Zero-point energy of HSCl with the exact kinetic energy

In HSCl, let ρ₁ and ρ₂ be the vectors from the central S to H and Cl, in units of 1.344 and 2.053 Å, and θ the angle between them. Put uᵢ = 1/|ρᵢ|, zᵢ = 1 − uᵢ and d = cos θ + 0.103. With the commonest isotopes and the centre of mass removed, in cm⁻¹,

H = −9.26∇₁² − 0.1144∇₂² − (0.5403∇₁ + 0.3537∇₂)² + V₁ + V₂ + (9.26u₁² + 0.1144u₂²)(2330d² + 10d³) + W,
V₁ = 186000z₁² − 51000z₁³ + 20000z₁⁶,
V₂ = 285000z₂² − 466000z₂³ + 40000000z₂⁶,
W = 2400z₁z₂ + 4900z₁u₁d − 25000z₂u₁d.

The potential was fitted to B3LYP/def2-TZVPP gradients near equilibrium, except for the sixth powers, which were added to keep each Vᵢ above most of its quadratic term. The rounded numbers define H. Bound the lowest of its levels E₀ ≤ E₁ ≤ … with zero angular momentum. All claims are about this model, not about experiment.

Bounds, including any figure marked "at least", are rounded outwards (lower ones down, upper ones up), and the coefficients of inequalities in the safe direction. Gaps and percentages come from the printed bounds.

Three steps lead to a solvable operator below H. The term with the sum of gradients is the central S atom's kinetic energy, which is nonnegative and is dropped. By Sturm's theorem V₁ ≥ 153000z₁² and V₂ ≥ 235000z₂². And completing squares, 2400z₁z₂ ≥ −359z₁² − 4020z₂², 4900z₁u₁d ≥ −3090z₁² − 210·9.26u₁²d² and −25000z₂u₁d ≥ −80400z₂² − 210·9.26u₁²d²; the bend on the other bond is lowered by the same 420d², to match.

At zero angular momentum ψ depends only on the lengths ρᵢ and on c = cos θ, and on ρ₁ρ₂ψ each −∇ᵢ² acts as −∂²/∂ρᵢ² + uᵢ²L², with L² = −∂_c(1 − c²)∂_c. What is left therefore separates, since both bonds see the same angular operator L² + 1910d² + 10d³. Its lowest levels λ are at least 42.7 and 128.59, as found in Legendre polynomials with the potential among high degrees replaced by its minimum.

Each bond is then a Kratzer problem k(−∂²/∂ρ² + λu²) + Dz², with levels D(1 − g/n²) for g = D/k and n = v + ½ + √(g + λ + ¼), v = 0, 1, …. For S–H, k = 9.26 and D = 153000 − 359 − 3090 = 149551, so g ≈ 16150.2 and the lowest has n − √g ≈ 0.668871 and an energy of at least 1561.9. For S–Cl, k = 0.1144 and D = 235000 − 4020 − 80400 = 150580, so g ≈ 1316260 and the lowest has n − √g ≈ 0.518718 and an energy of at least 136.07. Adding the two bonds' energies at the same λ, for quanta (v₁, v₂, angular), gives E₀ ≥ 1697.97 from (0, 0, 0), E₁ ≥ 1959.77 from (0, 1, 0), E₂ ≥ 2220.88 from (0, 2, 0) and E₃ ≥ 2481.32 from (0, 3, 0) (100 ms).

That bound on E₀ is 329 under the best upper bound below, or 16% of E₀. In the best trial state below (uncertified), the central atom's kinetic energy accounts for 93 of it, the lowered stretching curves for 138 and the cross terms for 86; the other 12 is gained by relaxing the state.

Temple's inequality needs a bound on E₁ above E₀ ≈ 2026.6, and 1959.77 is below it. Call the separable operator H₀. The levels of H₀ + t(H − H₀) rise with t, so a lower bound at one t holds at all larger t, and for H. If at some t a level's Ritz value is under the known bound on the next, Lehmann's method bounds that level and all lower ones from below. Starting from the separable state (0, 2, 0), with 520 functions (23 s):

t | known | Ritz value of the level beneath, at this t | new bounds
0.4 | E₂ ≥ 2220.88 | 2195.7 | E₁ ≥ 2195.7

Now take ρ₁^140.5 exp(−140ρ₁) ρ₂^1092.2 exp(−1091ρ₂) (1 − cos θ)^26(1 + cos θ)^21 times a polynomial in ρ₁, ρ₂ and cos θ. All integrals are rational multiples of its norm (3.5 s). The Ritz energy ε is an upper bound, and with E₁ ≥ 2195.7 and the variance σ², Temple's lower bound is ε − σ²/(2195.7 − ε), provided that the denominator is positive.

degree | functions | ε | σ² | Temple's bound | gap/E₀
0 | 1 | 2034 | 11440 | 1963 | 3.5%
2 | 10 | 2027.0 | 1485 | 2018.1 | 0.44%
4 | 35 | 2026.60 | 57.46 | 2026.25 | 0.017%
6 | 84 | 2026.582 | 4.331 | 2026.555 | 0.0013%
8 | 165 | 2026.5807 | 0.4706 | 2026.5778 | 0.00014%
10 | 286 | 2026.58058 | 0.06413 | 2026.58020 | 1.9×10⁻⁵%

So 2026.58020 ≤ E₀ ≤ 2026.58058 for HSCl. The harmonic frequencies of this H are 2666.9, 914.2 and 515.4, and half their sum, 2048.25, is too high by at least 21. The best state has ⟨z₁⟩ = 0.0109, ⟨z₂⟩ = 0.00200 and ⟨d⟩ = −0.00077, uncertified.

Gaps and ratios use the printed bounds unless stated. Intermediate decimals and uncertified values are each rounded from full precision, but the half sum and the gain from relaxing use the printed ones. The final lower bound is the row of degree 10.